The anatomy of a DQG certificate for the H₆²⁺ star at 1.6 Å, (4e, 6o)

The 6 protons are one at the centre (last) and 5 equally spaced on a circle of radius 1.6 Å about it. H is the Coulomb Hamiltonian of 4 electrons in the 6 natural orbitals of a ¹B₂ CASSCF/6-31G solution. This finite model is defined by its integrals in double precision, and its lower bounds say nothing about the continuum.

Orbitals (C2v labels; main atomic weights):
1 (a₁): σ; H6 1s 46%, H3/H4 1s 25%
2 (a₁): nonbonding; H1 1s 56%, H3/H4 1s 42%
3 (b₂): nonbonding; H2/H5 1s 87%, H3/H4 1s 13%
4 (a₁): nonbonding; H2/H5 1s 44%, H1 1s 30%
5 (a₁): σ*; H6 1s 51%, H2/H5 1s 34%
6 (b₂): nonbonding; H3/H4 1s 88%, H2/H5 1s 12%

The determinant Φ with occupations |202000⟩ lies at −1.8278 hartree. E is H's lowest singlet eigenvalue, in millihartree (mEh) from there, and −E will be called the correlation energy. Which spin and symmetry blocks of the D, Q and G conditions carry the lower bound, and which squares hold its slack?

Energy bounds are rounded outwards (lower ones down, upper ones up). The gaps and percentages that follow come from the printed numbers, except the channels' shares in Φ and Ψ, which are rounded to add up to 100%.

⟨H⟩ is linear in the one- and two-electron density matrices (the moments), so its minimum under conditions that every state obeys is a lower bound, here certified in interval arithmetic. The minimizing moments are called the optimum. With annihilators a, occupations n = a†a and their total N, ⟨B†B⟩ ≥ 0 for any linear combination B of monomials aa (D), a†a† (Q) or a†a (G). For aaa (T1) or a†aa (T2), the three-electron terms cancel in ⟨B†B + BB†⟩ ≥ 0. T2′ is ⟨B†B + CC†⟩ ≥ 0, where C is of type a†aa and B adds single annihilators to it. The moments are spin-invariant, and obey the sum rules ⟨X(N − 4)⟩ = ⟨XS_z⟩ = 0 for X = 1 or a†a. So the 4 electrons form 3 singlet and 3 triplet pairs, and the 8 holes 10 and 18. The singlet operators are P(p,q) = (a_p↑a_q↓ + a_q↑a_p↓)/√2, P(p,p) = a_p↑a_p↓ and C(p,q) = (a†_p↑a_q↑ + a†_p↓a_q↓)/√2, and the triplets are represented by R(p,q) = a_p↑a_q↑ and M(p,q) = a†_p↑a_q↓. Each condition thus splits into a singlet and a triplet channel, which are matrices with a row for each operator.

Full CI (48 ¹B₂ functions) gives a state Ψ with the leading weights |211000⟩ 0.886, |111100⟩ 0.062, |200011⟩ 0.015, |011020⟩ 0.012, |011200⟩ 0.0051, |200101⟩ 0.0036 and occupations 1.882, 0.978, 0.977, 0.082, 0.049, 0.033. By symmetry Φ has no weight in it, so the correlation energy here includes a change of configuration. Another singlet lies only about 1.6 mEh higher, so an optimum may resemble a mixture of states more than Ψ. Ψ proves E ≤ −185.86 and is numerically exact, so a lower bound's gap to that is its own slack. DQG gives E ≥ −210.4 in 0.04 s, a gap of 24.54 mEh, or 13% of the correlation energy.

The multipliers found write H − L = Σ w B†B, with L the bound and w ≥ 0 in mEh, up to the sum rules and the spin average. So in Φ the squares add up to −L = 210.4 mEh. These are the largest, with the leading terms of each normalized B (all such details are uncertified).
block | terms of B that annihilate Φ | its other terms | w | ⟨B†B⟩ in Φ | product
D singlet A₁ | 0.49 P(2,4) + 0.48 P(4,5) + 0.40 P(1,4) + … | 0.34 P(3,3) + … | 401 | 0.11 | 44.1
D singlet A₁ | 0.58 P(4,4) − 0.48 P(2,4) + 0.32 P(2,2) + … | 0.31 P(3,3) + 0.07 P(1,1) | 414 | 0.10 | 41.4
D singlet B₂ | 0.70 P(3,4) + 0.44 P(3,5) − 0.32 P(5,6) + … | 0.28 P(1,3) | 406 | 0.077 | 31.3
G singlet B₂ | 0.64 C(1,3) + 0.58 C(3,5) − 0.25 C(2,6) + … | 0.19 C(4,3) + 0.11 C(5,3) + 0.04 C(2,3) + 0.03 C(6,1) | 329 | 0.049 | 16.1
That is 63% of the sum.

In Ψ they add up to the gap, and the bound would be exact if every B annihilated Ψ. These are the largest there.
block | terms of B that annihilate Φ | its other terms | w | ⟨B†B⟩ in Ψ | product
G singlet A₁ | 0.64 C(1,2) + 0.46 C(2,5) − 0.39 C(2,4) + … | 0.13 C(2,1) − 0.13 C(6,3) + 0.08 C(3,3) − 0.04 C(1,1) + 0.03 C(4,1) + … | 326 | 0.015 | 4.89
G singlet B₂ | 0.64 C(1,3) + 0.58 C(3,5) − 0.25 C(2,6) + … | 0.19 C(4,3) + 0.11 C(5,3) + 0.04 C(2,3) + 0.03 C(6,1) | 329 | 0.015 | 4.94
D singlet A₁ | 0.68 P(1,5) − 0.67 P(5,5) + 0.19 P(4,5) + … | −0.14 P(1,1) − 0.04 P(3,3) | 450 | 0.0046 | 2.07
G triplet A₁ | 0.86 M(1,5) + 0.33 M(1,1) − 0.31 M(5,5) + … | −0.13 M(5,1) + 0.03 M(4,1) + … | 231 | 0.0062 | 1.43
That is 54% of the sum.

Each channel's share of those two sums, over all its squares before rounding, and the bound without it:
channel | rows | in Φ | in Ψ | E ≥ without it | factor on the gap
D singlet | 21 | 72% | 24% | −307.7 | ×4.96
D triplet | 15 | 1% | 9% | −219.7 | ×1.38
Q singlet | 21 | 4% | 4% | −212.6 | ×1.09
Q triplet | 15 | < 1% | < 1% | −210.4 | ×1.00
G singlet | 36 | 16% | 43% | −260.1 | ×3.03
G triplet | 36 | 7% | 20% | −215.1 | ×1.19

Without the D singlet, the optimum violates D, for example on orbitals 1 [σ] and 5 [σ*]. Take B₁ = a₁↓a₁↑ and B₂ = a₅↓a₅↑.
rounded mean of | Ψ | optimum
B₁†B₁ = n₁↑n₁↓ | 0.904 | 0.850
B₂†B₂ = n₅↑n₅↓ | 0.013 | 0.014
B₁†B₂ = a†₁↑a†₁↓a₅↓a₅↑ | −0.103 | −0.227
In the last column the cross term's size exceeds the Cauchy–Schwarz limit √(0.850×0.014) = 0.109. For B = B₁ + 3B₂, ⟨B†B⟩ = 0.850 + 9×0.014 − 6×0.227 = −0.386, against 0.403 in Ψ.

Without the G singlet, the optimum violates G, for example on orbitals 1 [σ] and 2, 3, 4, 6 [nonbonding]. Take B₁ = a†₆↓a₂↓, B₂ = a†₄↓a₃↓ and B₃ = a†₁↑a₃↑.
rounded mean of | Ψ | optimum
B₁†B₁ = n₂↓(1−n₆↓) = n₂↓ − n₂↓n₆↓ | 0.4867 | 0.4330
B₂†B₂ = n₃↓(1−n₄↓) = n₃↓ − n₃↓n₄↓ | 0.4802 | 0.4324
B₃†B₃ = (1−n₁↑)n₃↑ = n₃↑ − n₁↑n₃↑ | 0.0397 | 0.0534
B₁†B₂ = a†₂↓a₆↓a†₄↓a₃↓ = −a†₂↓a†₄↓a₆↓a₃↓ | 0.0009 | −0.0050
B₁†B₃ = a†₂↓a₆↓a†₁↑a₃↑ = a†₁↑a†₂↓a₆↓a₃↑ | 0.0011 | 0.1105
B₂†B₃ = a†₃↓a₄↓a†₁↑a₃↑ = a†₁↑a†₃↓a₄↓a₃↑ | −0.1016 | −0.1128
For B = B₁ − B₂ − 4B₃, the last column gives ⟨B†B⟩ = 0.4330 + 0.4324 + 16×0.0534 + 2×0.0050 − 8×0.1105 − 8×0.1128 = −0.0566, against 0.7787 in Ψ.

Without the D triplet, the optimum violates D, for example on orbitals 2, 3, 4, 6 [nonbonding]. Take B₁ = a₃↑a₂↑ and B₂ = a₆↑a₄↑.
rounded mean of | Ψ | optimum
B₁†B₁ = n₂↑n₃↑ | 0.022 | 0.056
B₂†B₂ = n₄↑n₆↑ | 0.000 | 0.019
B₁†B₂ = a†₂↑a†₃↑a₆↑a₄↑ | −0.002 | −0.060
For B = B₁ + B₂, the last column gives ⟨B†B⟩ = 0.056 + 0.019 − 2×0.060 = −0.045, against 0.018 in Ψ.

Without the G triplet, the optimum violates G, for example on orbitals 2, 3, 4, 6 [nonbonding]. Take B₁ = a†₃↑a₆↓ and B₂ = a†₂↑a₄↓.
rounded mean of | Ψ | optimum
B₁†B₁ = (1−n₃↑)n₆↓ = n₆↓ − n₃↑n₆↓ | 0.014 | 0.011
B₂†B₂ = (1−n₂↑)n₄↓ = n₄↓ − n₂↑n₄↓ | 0.012 | 0.009
B₁†B₂ = a†₆↓a₃↑a†₂↑a₄↓ = −a†₂↑a†₆↓a₄↓a₃↑ | 0.002 | 0.019
In the last column the cross term's size exceeds the Cauchy–Schwarz limit √(0.011×0.009) = 0.010. For B = B₁ − B₂, ⟨B†B⟩ = 0.011 + 0.009 − 2×0.019 = −0.018, against 0.022 in Ψ.

Without the Q singlet, the optimum violates Q, for example on orbitals 1 [σ] and 2, 3 [nonbonding]. Take B₁ = a†₃↑a†₃↓, B₂ = a†₂↑a†₂↓ and B₃ = a†₁↑a†₁↓.
rounded mean of | Ψ | optimum
B₁†B₁ = (1−n₃↑)(1−n₃↓) = 1 − n₃↑ − n₃↓ + n₃↑n₃↓ | 0.024 | 0.244
B₂†B₂ = (1−n₂↑)(1−n₂↓) = 1 − n₂↑ − n₂↓ + n₂↑n₂↓ | 0.024 | 0.236
B₃†B₃ = (1−n₁↑)(1−n₁↓) = 1 − n₁↑ − n₁↓ + n₁↑n₁↓ | 0.023 | 0.036
B₁†B₂ = a₃↓a₃↑a†₂↑a†₂↓ = a†₂↑a†₂↓a₃↓a₃↑ | 0.001 | −0.156
B₁†B₃ = a₃↓a₃↑a†₁↑a†₁↓ = a†₁↑a†₁↓a₃↓a₃↑ | −0.001 | −0.051
B₂†B₃ = a₂↓a₂↑a†₁↑a†₁↓ = a†₁↑a†₁↓a₂↓a₂↑ | −0.002 | −0.050
For B = B₁ + B₂ + 2B₃, the last column gives ⟨B†B⟩ = 0.244 + 0.236 + 4×0.036 − 2×0.156 − 4×0.051 − 4×0.050 = −0.092, against 0.130 in Ψ.

Dropping a single symmetry block of G gives these lower bounds, and factors on the gap.
symmetry | rows | singlet | triplet
A₁ | 20 | −237.8 (×2.12) | −212.4 (×1.08)
B₂ | 16 | −236.9 (×2.08) | −212.0 (×1.07)

Adding three-index channels to DQG, one at a time:
added | rows | E ≥ | gap closed | seconds
T1 doublet | 70 | −207.4 | 12% | 0.06
T1 quartet | 20 | −210.4 | 0% | 0.04
T2′ doublet | 222 | −194.39 | 65% | 0.3
T2′ quartet | 90 | −202.03 | 34% | 0.07
all four | 402 | −193.37 | 69% | 0.4